Certified correlations of a spin-(½, 1, 1, ½) Heisenberg strip with four sites, two triangles and one pendant spin per cell

Each cell n ∈ ℤ has spins aₙ, bₙ, cₙ and dₙ of lengths ½, 1, 1 and ½ (ħ = 1), and

H = Σₙ [aₙ·bₙ + aₙ·cₙ + aₙ·aₙ₊₁ + bₙ·cₙ + bₙ·dₙ + cₙ·aₙ₊₁].

Bound the mean of O = aₙ·cₙ, averaged over n, in every ground state, and then other correlations.

Bounds, including those on probabilities, are rounded outwards (lower ones down, upper ones up). Widths and probabilities come from the printed bounds.

The spectrum of O runs from −1 to 0.5. A matrix-product state of bond dimension χ = 48 has energy at most U = −3.5162 per cell. A ground state of H is a trial state for H + tΣₙO, so if that operator's energy is at least L(t), then t⟨O⟩ ≥ L(t) − U.

For t = 0.25, that operator is the sum of the translates of

K = 0.9 a₁·b₁ + 0.1 a₂·b₂ + 1.25 a₁·c₁ + a₁·a₂ + b₁·c₁ + b₁·d₁ + c₁·a₂.

The lowest sectors of K begin at −3.561 for total spin ½, −3.529 for 3/2 and −2.245 for 5/2. So ⟨O⟩ ≥ (−3.561 + 3.5162)/0.25 ≥ −0.180.

Averaged over translations, any state's density matrix on the consecutive sites a₁, b₁, c₁, d₁, a₂, b₂, c₂, d₂, a₃ (written a₁…a₃) has equal marginals on its first and last five spins. Minimizing the energy over all such matrices, at round values of t picked with hindsight from the optimization below, gives:

t | L(t) | ⟨O⟩
−0.5 | −3.701 | ≤ 0.370
−0.2 | −3.5853 | ≤ 0.346
−0.1 | −3.5525 | ≤ 0.363
0.1 | −3.5051 | ≥ 0.111
0.2 | −3.4933 | ≥ 0.114
0.5 | −3.604 | ≥ −0.176

With t optimized for each side, and shown rounded, the interval closes as follows. Each row rests on separate certificates, which are not printed. At infinite t, H drops out, which leaves a bound on O alone, such as an end of its spectrum. Widths are fractions of the operator's spectral range.

best cluster tried of each length, by L(0) | L(0) | best t (lower, upper) | ⟨O⟩ | width | time
a₁…a₂ | −3.703 | 0.3339, −∞ | −0.058 to 0.5 | 37% | 0.06 s
a₁…b₂ | −3.586 | 0.3339, −4.0 | −0.058 to 0.494 | 37% | 0.1 s
a₁…c₂ | −3.585 | 0.313, −3.2 | −0.040 to 0.490 | 35% | 0.3 s
a₁…d₂ | −3.584 | 0.277, −3.1 | 0.043 to 0.489 | 30% | 0.7 s
a₁…a₃ | −3.5249 | 0.146, −0.197 | 0.119 to 0.346 | 15% | 3 s

Without any U, a₁…a₃ allows −1 to 0.5; with U = −2.24999 (χ = 1), −1 to 0.5; with U = −3.024 (χ = 2), −1 to 0.5; with U = −3.491 (χ = 4), 0.010 to 0.419; with U = −3.504 (χ = 8), 0.057 to 0.390.

The same method bounds other means. The last two columns, from the density matrix that gives L(0) and from the trial state, are uncertified.

operator | spectral range | proved on a₁…a₃ | width | at L(0) | trial state
aₙ·bₙ | 1.5 | −0.441 to −0.219 | 15% | −0.334 | −0.299
aₙ·cₙ | 1.5 | 0.119 to 0.346 | 15% | 0.239 | 0.194
aₙ·aₙ₊₁ | 1 | −0.235 to −0.073 | 16% | −0.154 | −0.119
bₙ·cₙ | 3 | −1.586 to −1.450 | 4.5% | −1.520 | −1.510
bₙ·dₙ | 1.5 | −0.932 to −0.823 | 7.3% | −0.884 | −0.897
cₙ·aₙ₊₁ | 1.5 | −0.925 to −0.798 | 8.5% | −0.872 | −0.885
(bₙ·cₙ)² | 3 | 2.394 to 2.772 | 13% | 2.584 | 2.546
cₙ·dₙ | 1.5 | 0.415 to 0.478 | 4.2% | 0.452 | 0.447
dₙ·aₙ₊₁ | 1 | −0.283 to −0.175 | 11% | −0.229 | −0.228

These averages over n have consequences, such as the following. The spins aₙ and bₙ add up to ½ with mean probability 47.9 to 62.8%. The term aₙ·cₙ has a positive mean energy, at least 0.119. The spins bₙ and cₙ are entangled for at least some n, as −1.45 < −1, the limit for separable states. The spins bₙ and dₙ are entangled for at least some n, as −0.823 < −0.5.